Proving the ground-state spin of a seven-site cluster with 15 bonds as a hopping varies

The seven sites have one orbital each, and the 15 bonds are 1–2–…–7, 1–5, 1–6, 1–7, 2–6, 2–7, 3–5, 3–6, 3–7 and 5–7. The Hamiltonian is H = −t Σ hᵢⱼ + U Σ nᵢ↑nᵢ↓ + V Σ (nᵢ − 1)(nⱼ − 1), where hᵢⱼ = Σσ (c†ᵢσ cⱼσ + h.c.) hops along a bond. Here t = −1, U = 12 and V = 3 on the bonds, so energies are in units of |t|.

Let H(λ) be this Hamiltonian with the hopping on 3–4 and 4–5 multiplied by λ. E(S) is the finite model's lowest energy with five electrons and total spin S. Which spin is lowest at each point of 0.2 ≤ λ ≤ 0.6?

Lower bounds are rounded down, intervals where the spin is proved are rounded inwards, and those that contain a crossing outwards. Percentages come from the printed intervals.

Values on a grid prove nothing in between, but each E is a minimum of functions linear in λ, and so is concave. It therefore lies above the chord through any two lower bounds, between their points, and below the straight line ⟨H(λ)⟩ of any one trial state, whose slope is that state's hopping energy on the scaled bonds per unit λ. The lower bounds below come from verified Cholesky factorizations (the numbers of multiplets are 490 for S = 1/2 and 224 for S = 3/2; 0.4 s in all), and the lines from the lowest state at each point, rounded upwards.

λ | E(1/2) ≥ | line above E(1/2) | E(3/2) ≥ | line above E(3/2) | other spins ≥
0.2 | −3.9975 | −3.8414 − 0.7797λ | −4.0099 | −3.9658 − 0.2199λ | −3.8359
0.23 | −4.0219 | −3.827 − 0.8469λ | −4.0170 | −3.9587 − 0.253λ | −3.8497
0.3 | −4.0857 | −3.7954 − 0.9671λ | −4.0551 | −3.8137 − 0.8044λ | −3.8881
0.6 | −4.4177 | −3.6979 − 1.1995λ | −4.3422 | −3.7039 − 1.0637λ | −4.1257

The lines above E(1/2) from λ = 0.3 and 0.6 meet at λ ≈ 0.4195, at a height of −4.2011. The nearest rival chord, under E(3/2), is at −4.1695 there and clears both ends too, so S = 1/2 on that whole interval. Between λ = 0.2 and 0.23, the chord under E(1/2) minus the line −3.9658 − 0.2199λ above E(3/2) goes from 0.01228 to −0.005523, which gives S = 3/2 from 0.2 up to 0.220. Between λ = 0.23 and 0.2, the chord under E(3/2) minus the line −3.827 − 0.8469λ above E(1/2) goes from 0.004787 to −0.01352, which gives S = 1/2 from 0.23 down to 0.2222. The points were chosen one at a time, each near the middle of a long stretch that was still open. Using every interval's chords and the lines from its two ends, they decide this much:

point added | proved | share of the range left open
0.2 and 0.6 | S = 3/2 on (0.2, 0.214); S = 1/2 on (0.396, 0.6) | 46%
0.3 | S = 3/2 on (0.2, 0.218); S = 1/2 on (0.239, 0.6) | 5.3%
0.23 | S = 3/2 on (0.2, 0.221); S = 1/2 on (0.2222, 0.6) | 0.30%

The quartet and the doublet cross somewhere in 0.2210 ≤ λ ≤ 0.2222. At λ = 0.23 their lines' slopes are −0.253 and −0.8469, so raising λ favours the doublet.